He⁺ at 1.5 bohr from a dielectric, m = 1: a lower bound from the local energy, built term by term

An electron is kept in z > 0 by a hard wall, and is at distance b from a nucleus B of charge 2, fixed on the z axis at z = 1.5. Its distance from B's mirror image A is a. The medium behind the wall gives each charge an image of −0.5 times that charge. E is the lowest level with angular momentum 1 about the z axis. In atomic units, without the constant Coulomb energy between A and B,
  H = −∇²/2 + V, with V = 1/a − 2/b − 1/(8z).
A large variational calculation gives E ≈ −0.243902 (computed), and the continuum for this symmetry starts at −0.0078125. The task is to prove a lower bound without a basis set.

The configurations are 0 ≤ a − b ≤ 3 ≤ a + b. Let c = (a² + b² − 9)/(2ab), the cosine of the angle between the directions to A and B. Also z = (a² − b²)/6. The lowest state is unique and has no nodes beyond those that its symmetry forces, so it is χ times a function of a and b, where χ = x + iy. As ∇²χ = 0, ∇²(χf) = χΔf, where Δf = ∇²f + 2∇χ·∇f/χ. Then
  |∇a|² = 1, |∇b|² = 1, ∇a·∇b = c, Δa = 4/a, Δb = 4/b.

The local energy of φ = χ exp(−S) is
  W = Hφ/φ = V + ΔS/2 − |∇S|²/2.
For any state ψ of this form, integration by parts gives ⟨ψ|H − W|ψ⟩ = ∫|∇ψ − ψ∇φ/φ|²/2 ≥ 0, so E ≥ inf W (Barta's inequality). Here S must be finite inside the region. It may have cusps, but no kink across a surface, which would add a delta function to W. W is concave in the coefficients of S, so optimizing them is a convex problem with one constraint for each configuration, and only a few constraints are active. Adding a multiple of f to S changes W at the rate Δf/2 − ∇S·∇f. It can raise the best bound by at most its coefficient times the sum of these rates, weighted by the active constraints' Lagrange multipliers. Limits are for ε → 0⁺. Where W diverges, the constraint is that its leading coefficient is not negative, and the rates are those of that coefficient. The rates use the printed coefficients. Multipliers and optimized values are only computed. The multipliers add up to 1, apart from those where W diverges, and negligible ones are left out. “Proved” means that W ≥ the bound, with its denominators cleared, was verified rigorously for all configurations by Bernstein subdivision. Proved bounds are rounded down, and the gaps and their percentages come from the bounds and E as printed.

Start with S = αb + βa + γ ln(a² − b²), for which
  W = (2β + 1)/a + 2(α − 1)/b − 1/(8z) − 2γa²/(a² − b²)² − 2γb²/(a² − b²)² + 4γabc/(a² − b²)² − (β + 2γa/(a² − b²))²/2 − (α − 2γb/(a² − b²))²/2 − c(α − 2γb/(a² − b²))(β + 2γa/(a² − b²)).
With γ = −0.15, β = −0.08 and α = 1, E ≥ −0.49 is proved, which leaves a gap of 0.25 to the computed E.
At the optimum, the active constraints are:
  (1) a = 1/ε + 1.5 + 1.55ε, b = 1/ε + 1.5 − 1.55ε (far away): W → −α²/2 − αβ − β²/2 − 450γ²/961 − 450γ/961 − 15/124, multiplier 0.71
  (2) a = 2.075, b = 0.925 (between A and B): multiplier 0.29
  (3) a = 3 + ε, b = ε (at B): εW → 2α − 2, multiplier 0.21
Constraint (2) lies on a = 1.5 + 0.5ℓ, b = 1.5 − 0.5ℓ for some ℓ, where
  W = −γ(3 + ℓ)²/(18ℓ²) − γ(9 − ℓ²)/(9ℓ²) − γ(3 − ℓ)²/(18ℓ²) − 1/(4ℓ) + 2(2β + 1)/(3 + ℓ) + 4(α − 1)/(3 − ℓ) − (γ(3 + ℓ)/(3ℓ) + γ(3 − ℓ)/(3ℓ) − α + β)²/2.

Each new term comes from a scan of simple ones, with constants sized from the variational wave function. Every candidate in turn is added, with all the coefficients roughly optimized, and one is picked by how much of the gap it closes, with a penalty for a long Δf. The other candidates shown are sampled afterwards, favouring those that gain, but leaving out any that beat it or nearly tie. Pairs of the candidates shown are tried too, though some may be skipped. A pair is kept only if it looks clearly better than those tried that include the term picked and have no tiny coefficient. The search also tries dropping a term that it added earlier, or changing any constant in it. These tries are reported only when they are adopted.

Round 1. About 70 candidates are tried for a term δf, including these:
  f = b²/a², Δf = 10/a² − 2b²/a⁴ − 8bc/a³.
  f = b²/(10 + b), Δf = 10/(10 + b) − 8b/(10 + b)² + 2b²/(10 + b)³.
  f = ln(a + b), Δf = 4/(a(a + b)) + 4/(b(a + b)) − 2(1 + c)/(a + b)².
  f = b(a − b)², Δf = 4a²/b − 20a − 8b²/a + 28b + 4ac − 8bc.
With all the coefficients optimized again:
  f | rates at (1), (2), (3) | weighted sum | best δ | bound
  b²/a² | 0, 0.70, 0 | 0.20 | 0.26 | −0.454
  b²/(10 + b) | −0.92, 0.21, 0 | −0.59 | −0.42 | −0.319
  ln(a + b) | 0, 1.0, 0.67 | 0.43 | 0.77 | −0.291
  b(a − b)² | 0, 3.3, 18 | 4.7 | 0.0074 | −0.477
Keep ln(a + b), so that S = αb + βa + γ ln(a² − b²) + δ ln(a + b).
With δ = 0.8, γ = −0.5, β = −0.05 and α = 0.75, E ≥ −0.292 is proved, which leaves a gap of 0.048.
At the optimum, the active constraints are:
  (1) a = 4.47, b = 3.74: multiplier 0.87
  (2) a = 3.57, b = 0.57 (on the axis): multiplier 0.13
Constraint (2) lies on a = 3 + b, where
  W = 2(α − 1)/b + 2δ/(b(3 + 2b)) − 1/(4(3 + 2b)) + 2δ/((3 + 2b)(3 + b)) − 2δ/(3 + 2b)² + (2β + 1)/(3 + b) − 2γ(3 + b)²/(9 + 6b)² + 4γb(3 + b)/(9 + 6b)² − 2γb²/(9 + 6b)² − (α + β + 2δ/(3 + 2b) + 2γ(3 + b)/(9 + 6b) − 2γb/(9 + 6b))²/2.

Round 2. About 60 candidates are tried for a term ηf, including these:
  f = b²/(10 + b).
  f = (a − b)³, Δf = −12a²/b + 48a + 12b²/a − 48b − 12ac + 12bc.
  f = ln(5 + a² − b²), Δf = −36/(5 + a² − b²)².
  f = ab/(3 + a + b), Δf = −(9 − 3a − 3b − 4a² + 4ab − 4b²)/(ab(3 + a + b)).
  f = a/(3 + b), Δf = 4/(a(3 + b)) − 4a/(b(3 + b)²) − 2c/(3 + b)² + 2a/(3 + b)³.
With all the coefficients optimized again:
  f | rates at (1), (2) | weighted sum | best η | bound
  b²/(10 + b) | −0.16, 0.36 | −0.092 | −0.23 | −0.275
  (a − b)³ | 1.8, −80 | −8.8 | −0.0043 | −0.273
  ln(5 + a² − b²) | 0.17, −0.35 | 0.10 | 0.47 | −0.263
  ab/(3 + a + b) | −0.11, 1.2 | 0.060 | 0.86 | −0.265
  a/(3 + b) | 0.046, −0.83 | −0.068 | −0.61 | −0.270
Keep ln(5 + a² − b²), so that S = αb + βa + γ ln(a² − b²) + δ ln(a + b) + η ln(5 + a² − b²).
With η = 0.5, δ = 0.8, γ = −0.8, β = −0.102 and α = 0.784, E ≥ −0.2639 is proved, which leaves a gap of 0.020.
At the optimum, the active constraints are:
  (1) a = 4.7, b = 3.6: multiplier 0.51
  (2) a = 4.64, b = 1.64 (on the axis): multiplier 0.43
  (3) a = 1.95, b = 1.05 (between A and B): multiplier 0.06

Round 3. About 60 candidates are tried for a term ζf, including these:
  f = 1/a, Δf = −2/a³.
  f = ln(10 + b²), Δf = 10/(10 + b²) − 4b²/(10 + b²)².
  f = ab/(10 + a + b), Δf = 4a/(b(10 + a + b)) + 4b/(a(10 + a + b)) + 2c/(10 + a + b) − 2a(3 + c)/(10 + a + b)² − 2b(3 + c)/(10 + a + b)² + 4ab(1 + c)/(10 + a + b)³.
  f = (a − b)³.
One more from the sample is left out, because its weighted sum of rates is unreliable.
With all the coefficients optimized again:
  f | rates at (1), (2), (3) | weighted sum | best ζ | bound
  1/a | 0.012, 0.028, −0.73 | −0.026 | −0.64 | −0.2515
  ln(10 + b²) | −0.106, 0.152, 0.00231 | 0.011 | 0.13 | −0.2622
  ab/(10 + a + b) | −0.064, 0.099, 0.099 | 0.016 | 0.63 | −0.2577
  (a − b)³ | 2.5, −21, 20 | −6.6 | −0.0024 | −0.2558
Keep 1/a, so that S = αb + βa + γ ln(a² − b²) + δ ln(a + b) + η ln(5 + a² − b²) + ζ/a.
With ζ = −0.65, η = 0.75, δ = 0.59, γ = −1, β = −0.128 and α = 0.807, E ≥ −0.2519 is proved, which leaves a gap of 0.0080.
At the optimum, the active constraints are:
  (1) a = 4.13, b = 2.79: multiplier 0.67
  (2) a = 4.2, b = 1.2 (on the axis): multiplier 0.2
  (3) a = 1/ε + 1.5 + 5ε, b = 1/ε + 1.5 − 5ε (far away): W → −α²/2 − αβ − β²/2 − 9γ²/200 − 9γη/125 − 18η²/625 − 9γ/200 − 18η/625 − 3/80, multiplier 0.11
  (4) a = 2.05, b = 0.95 (between A and B): multiplier 0.02
  (5) a = 1.5 + 0.5ε, b = 1.5 − 0.5ε (at the wall, between A and B): ε²W → −2γ² − 2γ, multiplier 0.019

Round 4. About 55 candidates are tried for a term κf, including these:
  f = (a − b)⁵, Δf = 20(a − b)⁴/a − 20(a − b)⁴/b + 40(1 − c)(a − b)³.
  f = ln(a), Δf = 3/a².
  f = 1/(5 + a² − b²), Δf = 72/(5 + a² − b²)³.
  f = b²/a².
With all the coefficients optimized again:
  f | rates at (1), (2), (3), (4), (5) | weighted sum | best κ | bound
  (a − b)⁵ | 20, −480, 0, 75, 0 | −81 | −0.000036 | −0.2504
  ln(a) | −0.000206, −0.0998, 0, 1.36, 0 | 0.0071 | no gain (meaning under about 1% of what is left to gain)
  1/(5 + a² − b²) | 0.0029, 0.014, 0.0012, −0.12, 0 | 0.0025 | 1.3 | −0.2491
  b²/a² | −0.0511, 0.139, 0, 0.219, 0 | −0.0021 | no gain
Keep 1/(5 + a² − b²), so that S = αb + βa + γ ln(a² − b²) + δ ln(a + b) + η ln(5 + a² − b²) + ζ/a + κ/(5 + a² − b²).
With κ = 1.3, ζ = −0.97, η = 0.84, δ = 0.53, γ = −1, β = −0.148 and α = 0.8241, E ≥ −0.2492 is proved, which leaves a gap of 0.0053.
At the optimum, the active constraints are:
  (1) a = 4.58, b = 3.01: multiplier 0.801
  (2) a = 4.73, b = 1.81: multiplier 0.16
  (3) a = 2.19, b = 1.63: multiplier 0.02
  (4) a = 2.85, b = 0.15 (between A and B): multiplier 0.01
  (5) a = 1/ε + 1.5 + 5ε, b = 1/ε + 1.5 − 5ε (far away): multiplier 0.009
  (6) a = 1.5 + 0.5ε, b = 1.5 − 0.5ε (at the wall, between A and B): ε²W → −2γ² − 2γ, multiplier 0.0012

Round 5. About 50 candidates are tried for a term νf, including these:
  f = a/(3 + b).
  f = a/(a + b), Δf = 4/(a(a + b)) − 2(3 + c)/(a + b)² − 4a/(b(a + b)²) + 4a(1 + c)/(a + b)³.
  f = ln(50 + ab), Δf = 4a/(b(50 + ab)) + 4b/(a(50 + ab)) + 2c/(50 + ab) − a²/(50 + ab)² − b²/(50 + ab)² − 2abc/(50 + ab)².
  f = ab, Δf = 4a/b + 4b/a + 2c. It makes ε²W → −2ν² at a = 1/ε + 3, b = 1/ε, so ν = 0.
  f = (a − b)³.
With all the coefficients optimized again:
  f | rates at (1), (2), (3), (4), (5), (6) | weighted sum | best ν | bound
  a/(3 + b) | 0.015, −0.13, 0.78, −2.7, 0, 0 | −0.020 | −0.099 | −0.2485
  a/(a + b) | 0.018, −0.030, 0.52, −3.8, 0, 0 | −0.018 | −0.058 | −0.2487
  ln(50 + ab) | −0.0081, 0.028, 0.029, 0.67, 0, 0 | 0.0053 | 0.64 | −0.2471
  (a − b)³ | 3.2, −16, 8.0, −190, 0, 0 | −1.7 | −0.00049 | −0.2487
Keep ln(50 + ab), so that S = αb + βa + γ ln(a² − b²) + δ ln(a + b) + η ln(5 + a² − b²) + ζ/a + κ/(5 + a² − b²) + ν ln(50 + ab).
With ν = 0.6, κ = 1.4, ζ = −1.05, η = 0.79, δ = 0.65, γ = −0.999, β = −0.1716 and α = 0.75, E ≥ −0.2473 is proved, which leaves a gap of 0.0034.
At the optimum, the active constraints are:
  (1) a = 3.9, b = 1.7: multiplier 0.494
  (2) a = 6.2, b = 4.95: multiplier 0.46
  (3) a = 2.33, b = 1.84: multiplier 0.02
  (4) a = 3.7, b = 2.3: multiplier 0.02
  (5) a = 2.78, b = 0.22 (between A and B): multiplier 0.006

Round 6. About 45 candidates are tried for a term τf, including these:
  f = b²/(10 + b²), Δf = 20(50 + b²)/(10 + b²)³.
  f = ln(5 + ab), Δf = 4a/(b(5 + ab)) + 4b/(a(5 + ab)) + 2c/(5 + ab) − a²/(5 + ab)² − b²/(5 + ab)² − 2abc/(5 + ab)².
  f = ln(3 + b), Δf = 4/(b(3 + b)) − 1/(3 + b)².
  f = b(a − b)².
  f = b²/a².
  f = ln(a² + b²), Δf = 12(3 + a² + b²)/(a² + b²)².
The rates are left out, because not all their weighted sums are reliable.
With all the coefficients optimized again:
  f | best τ | bound
  b²/(10 + b²) | 0.050 | −0.2468
  ln(5 + ab) | 0.083 | −0.2469
  ln(3 + b) | 0.22 | −0.2466
  b(a − b)² | 0.00056 | −0.2466
  b²/a² | −0.079 | −0.2465
  ln(a² + b²) | −0.051 | −0.2467
Keep b²/a², so that S = αb + βa + γ ln(a² − b²) + δ ln(a + b) + η ln(5 + a² − b²) + ζ/a + κ/(5 + a² − b²) + ν ln(50 + ab) + τb²/a².
With τ = −0.08, ν = 0.2, κ = 2, ζ = −1.2, η = 0.78, δ = 0.58, γ = −0.994, β = −0.1506 and α = 0.8023, E ≥ −0.2466 is proved, which leaves a gap of 0.0027.

In all, S = 0.8023b − 0.1506a − 0.994 ln(a² − b²) + 0.58 ln(a + b) + 0.78 ln(5 + a² − b²) − 1.2/a + 2/(5 + a² − b²) + 0.2 ln(50 + ab) − 0.08b²/a²
gives E ≥ −0.2466. The gap is 1.1% of the first one, and 1.1% of the binding energy. Optimized, all the terms give −0.2465, and leaving out one that was added earlier would give:
  without ln(a + b): −0.2612
  without ln(5 + a² − b²): −0.268
  without 1/a: −0.2542
  without 1/(5 + a² − b²): −0.2497
  without ln(50 + ab): −0.2478